Free energy of the Ising antiferromagnet on a three-dimensional net with coordination 2, 4 and 6

The infinite net has sites A, B, C and D in each cell (x,y,z). The bonds are A–C, A–C(0,0,−1), B–C, B–C(0,−1,0), B–D, B–D(0,0,−1), C–D, C–D(−1,0,0) and their translates, where a bare letter means cell 0. Each site has a spin + or −, and δᵢⱼ is 1 for equal spins and 0 otherwise. The Boltzmann weight has a factor (3/4)^δᵢⱼ for each bond. Up to a shift of the energy's zero, that is H = −ΣJσᵢσⱼ with βJ = −0.144. Z sums these weights on a box of N sites with free boundaries. Bound p = lim (ln Z)/N, which is −βf per site.

Bounds are rounded outwards (lower ones down, upper ones up). Gaps and percentages come from the printed numbers.

The best product state found is uniform. By Gibbs–Bogoliubov, p is at least any state's entropy plus its mean log weight, here ln 2 + ln(3/4), so p ≥ 0.4054.

Order the sites by z, then y, then x, then letter, and write the weight as a product of one factor W per site, which depends on that site and on a few earlier ones, its shield. Summing over the last site turns its W into a number R(shield), and so on backwards, so each site multiplies Z by between min R and max R. Moving a positive factor from some sites in one W to their translates in another leaves p unchanged, and can make R more even. Each site is numbered 0, and its shield 1, 2, … is the first k of its list, but always includes those before the semicolon, with which it interacts.
A: C(0,0,−1); D(−1,0,0), C(0,−1,0), D(0,0,−1), D(0,1,−1), D(1,1,−1), C(1,−1,0), D(1,0,−1), D(0,2,−1), C(1,0,−1)
B: C(0,−1,0), D(0,0,−1); D(−1,0,0), A, D(0,1,−1), C(1,−1,0), D(1,0,−1), D(1,1,−1), C(1,0,−1), D(0,−1,0)
C: B, A, D(−1,0,0); D(0,1,−1), D(1,1,−1), D(0,2,−1), C(1,−1,0), D(1,0,−1), C(0,1,−1), C(1,0,−1)
D: C, B; C(1,−1,0), D(1,0,−1), D(1,1,−1), C(1,0,−1), D(0,−1,0), C(0,−1,0), D(−1,0,0), D(2,1,−1)
Shield states are listed up to reversing all spins.

With nothing moved, only the sites that interact with site 0 matter.
A: W = (3/4)^δ₀₁, and R = 3/4 + 1 = 7/4 always.
B: W = (3/4)^(δ₀₁ + δ₀₂), so R(++) = 9/16 + 1 = 25/16, R(+−) = 2×3/4 = 3/2.
C: W = (3/4)^(δ₀₁ + δ₀₂ + δ₀₃), so R(+++) = 27/64 + 1 = 91/64, R(++−) = R(+−+) = R(+−−) = 9/16 + 3/4 = 21/16.
D: W = (3/4)^(δ₀₁ + δ₀₂), so R(++) = 9/16 + 1 = 25/16, R(+−) = 2×3/4 = 3/2.
Hence 7/4 × 3/2 × 21/16 × 3/2 ≤ e^(4p) ≤ 7/4 × 25/16 × 91/64 × 25/16, and 0.410 ≤ p ≤ 0.452.

At k = 1, move factors from 1,2 of D to 0,1 of C.
A: W = (3/4)^δ₀₁, and R = 3/4 + 1 = 7/4 always.
B: W = (3/4)^(δ₀₁ + δ₀₂), so R(++) = 9/16 + 1 = 25/16, R(+−) = 2×3/4 = 3/2.
C: W = (3/4)^(δ₀₁ + δ₀₂ + δ₀₃) · (21/20)^δ₀₁, so R(+++) = 0.443 + 1 = 1.443, R(++−) = R(+−+) = 0.591 + 0.750 = 1.341, R(+−−) = 0.7875 + 0.5625 = 1.350.
D: W = (3/4)^(δ₀₁ + δ₀₂) · (20/21)^δ₁₂, so R(++) = 15/28 + 20/21 = 125/84, R(+−) = 2×3/4 = 3/2.
Hence, rounding outwards, 7/4 × 3/2 × 1.340 × 125/84 ≤ e^(4p) ≤ 7/4 × 25/16 × 1.443 × 3/2, and 0.413 ≤ p ≤ 0.445.

At k = 3, move factors from 2,3 of C to 0,2 of A; 1,3 of C to 0,3 of B and 1,2 of D to 0,1 of C.
A: W = (3/4)^δ₀₁ · (24/23)^δ₀₂, so R(+++) = R(++−) = 18/23 + 1 = 41/23, R(+−+) = R(+−−) = 3/4 + 24/23 = 165/92.
B: W = (3/4)^(δ₀₁ + δ₀₂) · (28/27)^δ₀₃, so R(+++) = 7/12 + 1 = 19/12, R(++−) = 9/16 + 28/27 = 691/432, R(+−+) = R(+−−) = 7/9 + 3/4 = 55/36.
C: W = (3/4)^(δ₀₁ + δ₀₂ + δ₀₃) · (23/24)^(−δ₀₁ + δ₂₃) · (27/28)^δ₁₃, so R(+++) = 0.407 + 0.924 = 1.331, R(++−) = 0.587 + 0.750 = 1.337, R(+−+) = 0.566 + 0.723 = 1.289, R(+−−) = 0.750 + 0.539 = 1.289.
D: W = (3/4)^(δ₀₁ + δ₀₂) · (23/24)^δ₁₂, so R(+++) = R(++−) = 69/128 + 23/24 = 575/384, R(+−+) = R(+−−) = 2×3/4 = 3/2.
Hence, rounding outwards, 41/23 × 55/36 × 1.289 × 575/384 ≤ e^(4p) ≤ 165/92 × 691/432 × 1.337 × 3/2, and 0.414 ≤ p ≤ 0.438.

At k = 4, move factors from 2,4 of B to 4,0 of A; 1,2 of B to 0,4 of C; 2,3 of C to 0,2 of A; 1,2 of C to 0,4 of B; 1,3 of C to 0,3 of B and 1,2 of D to 0,1 of C.
A: W = (3/4)^δ₀₁ · (109/110)^δ₀₄ · (27/26)^δ₀₂, so R(++++) = R(++−+) = 0.7718 + 1 = 1.7718, R(+++−) = R(++−−) = 0.77885 + 0.99091 ≈ 1.7698, R(+−++) = R(+−−+) = 0.74318 + 1.03846 ≈ 1.7816, R(+−+−) = R(+−−−) = 0.7500 + 1.0290 = 1.7790.
B: W = (3/4)^(δ₀₁ + δ₀₂) · (110/109)^δ₂₄ · (24/25)^δ₁₂ · (31/30)^(δ₀₃ + δ₀₄), so R(++++) = 0.5819 + 0.9688 = 1.5507, R(+++−) = R(+−−+) = 0.5580 + 0.9920 = 1.5500, R(++−+) = R(+−+−) = 0.5631 + 1.0011 = 1.5642, R(++−−) = 0.5400 + 1.0251 = 1.5651, R(+−++) = 0.8008 + 0.7500 = 1.5508, R(+−−−) = 0.7569 + 0.8082 = 1.5651.
C: W = (3/4)^(δ₀₁ + δ₀₂ + δ₀₃) · (25/24)^(δ₀₁ + δ₀₄) · (26/27)^δ₂₃ · (30/31)^(δ₁₂ + δ₁₃), so R(++++) = 0.41283 + 0.90184 ≈ 1.3147, R(+++−) = 0.3963 + 0.9394 = 1.3357, R(++−+) = R(+−++) = 0.5907 + 0.7258 = 1.3165, R(++−−) = R(+−+−) = 0.56704 + 0.75605 ≈ 1.3231, R(+−−+) = 0.78366 + 0.54167 ≈ 1.3253, R(+−−−) = 0.75231 + 0.56424 ≈ 1.3166.
D: W = (3/4)^(δ₀₁ + δ₀₂) · (24/25)^δ₁₂, and R = 27/50 + 24/25 = 3/2 always.
Hence, rounding outwards, 1.7697 × 1.5500 × 1.3146 × 3/2 ≤ e^(4p) ≤ 1.7817 × 1.5651 × 1.3358 × 3/2, and 0.4220 ≤ p ≤ 0.4302.

Next, arbitrary moved factors are optimized for each side separately, the lower one by a local search. The upper bound is then the Markov entropy decomposition, which replaces the entropy per site by that of a site given its shield. Gaps are relative to Δ = p − 0.4055, the gain over uniformly random states, which is 0.0199 at the midpoint of the best bounds.
k | shield states | p ≥ | p ≤ | gap/Δ | time
1 | 9 | 0.415 | 0.444 | 146% | 0.09 s
2 | 10 | 0.415 | 0.437 | 111% | 0.09 s
3 | 16 | 0.415 | 0.436 | 106% | 0.1 s
4 | 32 | 0.4236 | 0.4272 | 18% | 0.1 s
6 | 128 | 0.42509 | 0.42584 | 3.8% | 0.1 s
8 | 512 | 0.42516 | 0.42555 | 2.0% | 0.4 s
10 | 2,048 | 0.42527 | 0.42543 | 0.80% | 2 s

The Bethe approximation, 0.42608, lies 3.3% of Δ above the best upper bound. At k = 8, the upper bound is 0.452 with nothing moved, no better with one-site factors, 0.42559 with pairs, no better with triples and 0.42555 with four-site factors, as with all factors.

The local distribution that attains the k = 10 upper bound has, uncertified, ⟨δᵢⱼ⟩ = 0.432, against 0.500 in the product state. With the weight (3/4)^(δᵢⱼ) changed to w^(δᵢⱼ), the bounds on p are these.
w | product state ≥ | k = 8 ≥ | k = 8 ≤
2/5 | −0.132 | −0.055 | −0.026
3/5 | 0.182 | 0.2411 | 0.2448
2/3 | 0.287 | 0.3257 | 0.3273
3/4 | 0.405 | 0.42516 | 0.42555
4/5 | 0.470 | 0.48201 | 0.48215
5/6 | 0.510 | 0.518906 | 0.518966
10/11 | 0.597 | 0.6000780 | 0.6000823